Pairing of 33 active neutrons in the orbits above ²⁰⁸Pb: quasi-spin bounds

Above a frozen core, the model keeps four levels (g9/2, i11/2, j15/2, d5/2) at ε = 0, 0.8, 1.4, 1.6 MeV, with room for 5, 6, 8, 3 time-reversed pairs. Of the 33 neutrons, one in j15/2 stays unpaired (seniority 1), and its fixed energy 1.4 is left out. With p_j pairs in level j, and S₊ = Σ S_j₊ creating a pair in any state,
H = 1.6 p₂ + 2.8 p₃ + 3.2 p₄ − G S₊S₋, G = 0.2 MeV.
Bound the lowest energy E in this sector.

Bounds are rounded outwards (lower ones down, upper ones up), and the terms that go into them to the safe side. Gaps come from the printed numbers, unless stated otherwise.

Blocking leaves Ω = 5, 6, 7, 3 places for 16 pairs. The levels are quasi-spins 5/2, 3, 7/2, 3/2, with S_j₊S_j₋ = p_j(Ω_j − p_j + 1). The Fermi sea p = (5, 6, 5, 0) gives E ≤ 23.6 − 0.2·(5·1 + 6·1 + 5·3) = 18.4. The total quasi-spin is ≤ 21/2, so its Casimir gives S₊S₋ ≤ 16·6 = 96 and E ≥ 23.6 − 0.2·96 = 4.4. The state φ that attains 96 fills each level to 16/21, and has energy (16/21)·38.8 − 19.2 ≤ 10.37.

Pair vibrations (RPA). Close the lowest three levels, with 18 pairs and energy 29.2. Let b = S_j₋/√Ω_j above and S_j₊/√Ω_j below. Then b†b is at most the number of excitations and [b, b†] ≤ 1, so Bogoliubov's sum of squares for true bosons, if stable, still bounds H from below. Give the bosons the coupling 0.018, and bound the other 0.182 of G by the Casimir. The modes solve
5/z + 6/(z − 1.6) + 7/(z − 2.8) + 3/(3.2 − z) = 1/0.018.
At z = 3.005 the left side is at most 1.67 + 4.28 + 34.15 + 15.39 < 1/0.018, so this chemical potential is stable, and the roots below that are ≤ 0.082, 1.706 and 3.005. Their shifts from the closed levels give the zero-point energy, and the two missing pairs count at the chemical potential, so E ≥ 29.2 − 2·3.005 − (0.082 − 0) − (1.706 − 1.6) − (3.005 − 2.8) − 0.182·96 ≥ 5.32.

Cauchy–Schwarz. Here the hole ordering S₊S₋ = S₋S₊ + 11 does better. With weights w = 0.21, 0.26, 0.35, 0.18 of sum 1, S₋S₊ ≤ Σ S_j₋S_j₊/w_j, so H ≥ Σ f_j(p_j) − 2.2 with convex f_j:
f₁ = −(0.2/0.21)(p + 1)(5 − p), increments −2.86, −0.95, 0.95, 2.86, 4.76
f₂ = 1.6 p − (0.2/0.26)(p + 1)(6 − p), increments −1.48, 0.06, 1.60, 3.14, 4.68, 6.22
f₃ = 2.8 p − (0.2/0.35)(p + 1)(7 − p), increments −0.06, 1.09, 2.23, 3.37, 4.51, 5.66, 6.80
f₄ = 3.2 p − (0.2/0.18)(p + 1)(3 − p), increments 2.09, 4.31, 6.53
The 16 smallest increments end at 4.68 (next: 4.76) and give p = (4, 5, 5, 2), so E ≥ −4.762 + 3.384 + 7.142 + 3.066 − 2.2 ≥ 6.63.

Two-level pieces. Write H as a sum of three pieces, each with one step of the spectrum and a share of G, so that E is at least the sum of their minima. With q pairs above level k, a piece is tridiagonal in q, for two quasi-spins that Perron–Frobenius makes maximal.
k | piece | quasi-spins | q | lowest ≥
1 | 1.6 q − 0.076 S₊S₋ | 5/2, 8 | 11 to 16 | 11.383
2 | 1.2 q − 0.096 S₊S₋ | 11/2, 5 | 5 to 10 | −0.777
3 | 0.4 q − 0.028 S₊S₋ | 9, 3/2 | 0 to 3 | −1.943
Piece 1 has diagonal (12.204, 14.032, 16.164, 18.6, 21.34, 24.384) and off-diagonal −0.076·(√300, √416, √378, √240, √80). Shifted by −11.383, its pivots are 0.821, 0.538, 0.318, 0.354, 6.04, 13 > 0.
Piece 2 has diagonal (2.064, 2.4, 3.12, 4.224, 5.712, 7.584) and off-diagonal −0.096·(√330, √560, √648, 24, √350). Shifted by 0.777, its pivots are 2.84, 2.11, 1.45, 0.874, 0.414, 0.57 > 0.
Piece 3 has diagonal (−1.344, −1.364, −1.272, −1.068) and off-diagonal −0.028·(12, √240, √210). Shifted by 1.943, its pivots are 0.599, 0.391, 0.189, 0.0048 > 0.
Summing all three, E ≥ 8.66.

Barta. No off-diagonal element of H is positive, so E is at least the least local energy Hψ/ψ of any ψ > 0. With the amplitude Π x_j^p_j on each placement of the 16 pairs, Hψ/ψ = Σ 2ε_j p_j − G[16 + (Σ p_j/x_j)(Σ (Ω_j − p_j) x_j)]. For x = 1, 0.747, 0.558, 0.495, the five lowest of the 52 fillings p and the highest are
(5, 6, 2, 3): 24.8 − 0.2·(16 + 22.677·2.79) ≥ 8.946
(5, 6, 3, 2): 24.4 − 0.2·(16 + 22.4489·2.727) ≥ 8.956
(5, 6, 5, 0): 23.6 − 0.2·(16 + 21.9928·2.601) ≥ 8.959
(5, 6, 4, 1): 24 − 0.2·(16 + 22.2208·2.664) ≥ 8.960
(0, 6, 7, 3): 38.8 − 0.2·(16 + 26.6376·5) ≥ 8.962
(2, 6, 7, 1): 32.4 − 0.2·(16 + 24.5972·3.99) ≥ 9.571
So E ≥ 8.946.

The projected BCS state (S₁₊ + 0.72 S₂₊ + 0.54 S₃₊ + 0.48 S₄₊)¹⁶|blocked⟩/16! has a squared norm of about 0.0839, the t¹⁶ coefficient of (1 + t)⁵ (1 + 0.5184 t)⁶ (1 + 0.2916 t)⁷ (1 + 0.2304 t)³. It has ⟨p⟩ ≈ 4.45, 4.82, 4.83, 1.90 and, from unrounded values, Σ 2ε_j⟨p_j⟩ ≤ 27.32226 and ⟨S₊S₋⟩ ≥ 90.78584, so E ≤ 27.32226 − 0.2·90.78584 ≤ 9.1651. Barta's least and greatest local energies Hψ/ψ for a converged ψ > 0 (52 components, 10 ms) give 9.1643 ≤ E ≤ 9.1644, with ⟨p⟩ ≈ 4.45, 4.83, 4.81, 1.91. That upper bound is a gain of 9.2356 MeV on the sea, of which this projected state misses 0.0076%.

The column G = 0.2 gives the gap from each lower bound above to 9.1644, as a share of that gain. The other two use their own gains, and retuned, unrounded bounds.
method | G = 0.05 | G = 0.2 | G = 0.8 | time
Casimir | 313% | 52% | 11% | <1 ms
bosons | 154% | 42% | 9.3% | 70 ms
Cauchy–Schwarz | 46% | 27% | 22% | 40 ms
two-level pieces | 67% | 5.5% | 0.29% | 30 ms
Barta | 24% | 2.4% | 0.15% | 30 ms